Two-electron density-matrix bounds for fluoramine (H₂NF), (14e, 10o)

The model geometry is Cs, with these bond lengths in Å: N–F 1.40; each N–H 1.03. Angles: H1–N–H2 104°, H1–N–F 103°. H is the Coulomb Hamiltonian of 14 electrons in the 10 natural orbitals of a ¹A′ CASSCF/cc-pVDZ solution, with 2 inner orbitals (2 a′) kept full. This finite model is defined by its integrals in double precision, and its lower bounds say nothing about the continuum.

Orbitals (Cs labels; main atomic weights):
1 (a′): on F; F 2p 86%, F 2s 13%
2 (a′): on F; F 2s 79%, F 2p 14%
3 (a″): F 2p
4 (a′): on N; N 2s 59%, N 2p 30%
5 (a′): σ(N–H); N 2p 57%, H 1s 32%
6 (a″): σ(N–H); N 2p 60%, H 1s 39%
7 (a′): σ(N–F); F 2p 63%, N 2p 34%
8 (a′): σ*(N–F); N 2p 51%, F 2p 32%
9 (a″): σ*(N–H); H 1s 59%, N 2p 36%
10 (a′): σ*(N–H); H 1s 53%, N 2p 21%, non-valence 11%

The determinant Φ with occupations |2222222000⟩ lies at −154.9694 hartree. E is H's lowest singlet eigenvalue, in millihartree (mEh) from there, and −E will be called the correlation energy. How closely does each positivity condition bound E, and what does it forbid?

Energy bounds are rounded outwards (lower ones down, upper ones up). The gaps and percentages that follow come from the printed numbers, and are rounded down where marked ≥.

⟨H⟩ is linear in the one- and two-electron density matrices (the moments), so its minimum under conditions that every state obeys is a lower bound, here certified in interval arithmetic. The minimizing moments are called the optimum. With annihilators a, occupations n = a†a and their total N, ⟨B†B⟩ ≥ 0 for any linear combination B of monomials aa (D), a†a† (Q) or a†a (G). For aaa (T1) or a†aa (T2), the three-electron terms cancel in ⟨B†B + BB†⟩ ≥ 0. The moments are spin-invariant, and obey the sum rules ⟨X(N − 14)⟩ = ⟨XS_z⟩ = 0 for X = 1 or a†a. So the 14 electrons form 28 singlet and 63 triplet pairs, and the 6 holes 6 and 9. The 1,391 distinct moments fill blocks of these sizes.
operators | A′ | A″
D, Q, spin 0 | 34 | 21
D, Q, spin 1 | 24 | 21
G, spin 0 | 58 | 42
G, spin 1 | 58 | 42
T1, spin 1/2 | 175 | 155
T1, spin 3/2 | 56 | 64
T2, spin 1/2 | 532 | 468
T2, spin 3/2 | 231 | 219

H couples Φ by V = 236 mEh to a function with occupations |2222220200⟩ that lies Δ = 1504 above it, so those two alone reach about Δ/2 − √(V² + Δ²/4) = −36. Full CI (2,528 ¹A′ functions) gives a state Ψ with the leading weights |2222222000⟩ 0.952, |2222220200⟩ 0.020, |2222112011⟩ 0.0084, |2222202020⟩ 0.0055, |2222022002⟩ 0.0044, |2222121101⟩ 0.0016 and occupations 2.000, 2.000, 1.999, 1.997, 1.978, 1.975, 1.954, 0.050, 0.025, 0.024. Ψ proves E ≤ −95.7429 and is numerically exact, so a lower bound's gap to that is its own slack. Among cheaper upper bounds, CISD (136 functions) gives −92.1, CISDT (604 functions) gives −92.8 and CISDTQ (1,528 functions) gives −95.687.

In the ladder, Pauli caps each spin orbital at one electron. An eigenvalue is the least value of a condition's mean square over B with coefficients of norm 1, and the last column has those below −10⁻⁵ of the next two conditions, at each optimum.
conditions | E ≥ | gap | gap over −E | seconds | eigenvalues
D | −24533 | 24437.2571 | 25524% | 17 | Q −5.8, G −41
D+Pauli | −18161 | 18065.2571 | 18869% | 14 | Q −1.0, G −12
DQ | −354 | 258.2571 | 270% | 7.8 | G −0.74, T1 −0.15
DG | −129.3 | 33.5571 | 35% | 6.1 | Q −0.065, T1 −0.055
DQG | −103.93 | 8.1871 | 8.6% | 4.9 | T1 −0.0038, T2 −0.0055
DQG+T1 | −99.66 | 3.9171 | 4.1% | 7.5 | T2 −0.0026
DQG+T2 | −95.9274 | 0.1845 | 0.19% | 65 | T1 −0.00002
DQG+T1+T2 | −95.9261 | 0.1832 | 0.19% | 70 | –

D alone lets orbital 2 [on F] hold 6.19 electrons, and Pauli closes 26% of the D gap.

The D+Pauli optimum violates Q, for example on orbital 4 [on N]. For B = a†₄↑a†₄↓, B†B = (1−n₄↑)(1−n₄↓) = 1 − n₄↑ − n₄↓ + n₄↑n₄↓ has the mean 0.001 in Ψ, but −0.945 in that optimum. In all, Q closes 99% of the D+Pauli gap. Imposing this inequality alone gives E ≥ −17852, or 1.7% of the gain from Q.

The DQ optimum violates G, for example on orbitals 5, 6 [σ(N–H)] and 9, 10 [σ*(N–H)]. Take B₁ = a†₁₀↑a₅↑, B₂ = a†₉↓a₆↓ and B₃ = a†₆↑a₉↑.
rounded mean of | Ψ | DQ
B₁†B₁ = n₅↑(1−n₁₀↑) = n₅↑ − n₅↑n₁₀↑ | 0.986 | 0.940
B₂†B₂ = n₆↓(1−n₉↓) = n₆↓ − n₆↓n₉↓ | 0.985 | 0.939
B₃†B₃ = (1−n₆↑)n₉↑ = n₉↑ − n₆↑n₉↑ | 0.010 | 0.058
B₁†B₂ = a†₅↑a₁₀↑a†₉↓a₆↓ = −a†₅↑a†₉↓a₁₀↑a₆↓ | −0.003 | 0.000
B₁†B₃ = a†₅↑a₁₀↑a†₆↑a₉↑ = −a†₅↑a†₆↑a₁₀↑a₉↑ | 0.020 | 0.235
B₂†B₃ = a†₆↓a₉↓a†₆↑a₉↑ = a†₆↑a†₆↓a₉↓a₉↑ | −0.075 | −0.249
For B = B₁ − B₂ − 3B₃, the last column gives ⟨B†B⟩ = 0.940 + 0.939 + 9×0.058 − 2×0.000 − 6×0.235 − 6×0.249 = −0.503, against 1.497 in Ψ. In all, G closes 97% of the DQ gap. Imposing this 3×3 block alone gives E ≥ −337, or 6.8% of the gain from G. All of G on these 4 orbitals gives E ≥ −272.0, or 33% of that gain.

The DG optimum violates Q, for example on orbitals 7 [σ(N–F)] and 8 [σ*(N–F)]. For B = a†₇↑a†₈↑, B†B = (1−n₇↑)(1−n₈↑) = 1 − n₇↑ − n₈↑ + n₇↑n₈↑ has the mean 0.001 in Ψ, but −0.012 in that optimum. In all, Q closes 76% of the DG gap. Imposing this inequality alone gives E ≥ −125.6, or 15% of the gain from Q. All of Q on these 2 orbitals gives E ≥ −125.3, or 16% of that gain.

The DQG optimum violates T1, for example on orbitals 5, 6 [σ(N–H)] and 9 [σ*(N–H)]. Take B₁ = a₉↑a₅↓a₅↑ and B₂ = a₉↑a₆↓a₆↑ (braces are anticommutators).
rounded mean of | Ψ | DQG
{B₁†, B₁} = n₅↑n₅↓n₉↑ + (1−n₅↑)(1−n₅↓)(1−n₉↑) = 1 − n₅↑ − n₅↓ − n₉↑ + n₅↑n₅↓ + n₅↑n₉↑ + n₅↓n₉↑ | 0.0123 | 0.0143
{B₂†, B₂} = n₆↑n₆↓n₉↑ + (1−n₆↑)(1−n₆↓)(1−n₉↑) | 0.0024 | 0.0010
{B₁†, B₂} = [n₉↑ + (1−n₉↑)]a†₅↑a†₅↓a₆↓a₆↑ = a†₅↑a†₅↓a₆↓a₆↑ | 0.0041 | 0.0051
In the last column the cross term's size exceeds the Cauchy–Schwarz limit √(0.0143×0.0010) = 0.0038. For B = B₁ − 3B₂, ⟨B†B + BB†⟩ = 0.0143 + 9×0.0010 − 6×0.0051 = −0.0073, against 0.0093 in Ψ. In all, T1 closes 52% of the DQG gap. Imposing this 2×2 block alone gains next to nothing. All of T1 on these 3 orbitals gains next to nothing.

The DQG optimum violates T2, for example on orbitals 5 [σ(N–H)] and 9, 10 [σ*(N–H)]. Take B₁ = a†₁₀↓a₉↑a₅↑ and B₂ = a†₉↓a₁₀↑a₅↑.
rounded mean of | Ψ | DQG
{B₁†, B₁} = n₅↑n₉↑(1−n₁₀↓) + (1−n₅↑)(1−n₉↑)n₁₀↓ = n₁₀↓ + n₅↑n₉↑ − n₅↑n₁₀↓ − n₉↑n₁₀↓ | 0.0122 | 0.0125
{B₂†, B₂} = n₅↑(1−n₉↓)n₁₀↑ + (1−n₅↑)n₉↓(1−n₁₀↑) | 0.0023 | 0.0005
{B₁†, B₂} = −[n₅↑ + (1−n₅↑)]a†₉↑a†₉↓a₁₀↓a₁₀↑ = −a†₉↑a†₉↓a₁₀↓a₁₀↑ | −0.0042 | −0.0045
In the last column the cross term's size exceeds the Cauchy–Schwarz limit √(0.0125×0.0005) = 0.0025. For B = B₁ + 2B₂, ⟨B†B + BB†⟩ = 0.0125 + 4×0.0005 − 4×0.0045 = −0.0035, against 0.0046 in Ψ. In all, T2 closes 98% of the DQG gap. Imposing this 2×2 block alone gives E ≥ −103.90, or 0.4% of the gain from T2. All of T2 on these 3 orbitals gives E ≥ −103.88, or 0.6% of that gain.

The DQG+T1 optimum violates T2, for example on orbitals 5 [σ(N–H)], 8 [σ*(N–F)] and 9, 10 [σ*(N–H)]. Take B₁ = a†₅↓a₁₀↑a₅↑, B₂ = a†₉↓a₁₀↑a₉↑ and B₃ = a†₈↓a₁₀↑a₈↑.
rounded mean of | Ψ | DQG+T1
{B₁†, B₁} = n₅↑(1−n₅↓)n₁₀↑ + (1−n₅↑)n₅↓(1−n₁₀↑) = n₅↓ − n₅↑n₅↓ + n₅↑n₁₀↑ − n₅↓n₁₀↑ | 0.00273 | 0.00288
{B₂†, B₂} = n₉↑(1−n₉↓)n₁₀↑ + (1−n₉↑)n₉↓(1−n₁₀↑) | 0.00208 | 0.00129
{B₃†, B₃} = n₈↑(1−n₈↓)n₁₀↑ + (1−n₈↑)n₈↓(1−n₁₀↑) | 0.00161 | 0.00107
{B₁†, B₂} = [n₁₀↑ + (1−n₁₀↑)]a†₅↑a†₉↓a₉↑a₅↓ = a†₅↑a†₉↓a₉↑a₅↓ | 0.00133 | 0.00174
{B₁†, B₃} = [n₁₀↑ + (1−n₁₀↑)]a†₅↑a†₈↓a₈↑a₅↓ = a†₅↑a†₈↓a₈↑a₅↓ | 0.00022 | 0.00054
{B₂†, B₃} = [n₁₀↑ + (1−n₁₀↑)]a†₈↓a†₉↑a₉↓a₈↑ = a†₈↓a†₉↑a₉↓a₈↑ | −0.00071 | −0.00115
For B = B₁ − B₂ − B₃, the last column gives ⟨B†B + BB†⟩ = 0.00288 + 0.00129 + 0.00107 − 2×0.00174 − 2×0.00054 − 2×0.00115 = −0.00162, against 0.00190 in Ψ. In all, T2 closes 95% of the DQG+T1 gap. Imposing this 3×3 block alone gives E ≥ −99.55, or 2.9% of the gain from T2. All of T2 on these 4 orbitals gives E ≥ −99.48, or 4.8% of that gain.

The optima's moments, here and above, are uncertified. In this selection, n with no arrow counts both spins, and S is an orbital's spin.
rounded mean of | Ψ | DQG+T1+T2 | DQG+T1 | DQG | DQ
n₁ | 2.000 | 2.000 | 1.999 | 1.999 | 1.997
n₂ | 2.000 | 2.000 | 1.999 | 1.999 | 1.998
n₃ | 1.999 | 1.999 | 1.998 | 1.999 | 1.989
n₄ | 1.997 | 1.996 | 1.995 | 1.993 | 1.990
n₅ | 1.978 | 1.978 | 1.976 | 1.975 | 1.882
n₆ | 1.975 | 1.975 | 1.973 | 1.972 | 1.882
n₇ | 1.954 | 1.954 | 1.953 | 1.951 | 1.884
n₈ | 0.050 | 0.050 | 0.053 | 0.055 | 0.140
n₉ | 0.025 | 0.025 | 0.028 | 0.029 | 0.119
n₁₀ | 0.024 | 0.024 | 0.026 | 0.027 | 0.119
a†₈↑a†₈↓a₇↓a₇↑ | −0.142 | −0.142 | −0.144 | −0.146 | −0.246
a†₉↑a†₉↓a₆↓a₆↑ | −0.075 | −0.075 | −0.079 | −0.078 | −0.249
a†₁₀↑a†₁₀↓a₅↓a₅↑ | −0.068 | −0.068 | −0.071 | −0.073 | −0.224
S₉·S₁₀ | −0.006 | −0.006 | −0.006 | −0.006 | 0.004
S₅·S₆ | −0.005 | −0.006 | −0.006 | −0.006 | 0.004

So −95.9261 ≤ E ≤ −95.7429. CISD provably holds at least 92.1/103.93 ≥ 88.6% of the correlation energy by DQG, and 92.1/95.9261 ≥ 96.0% by DQG+T1+T2.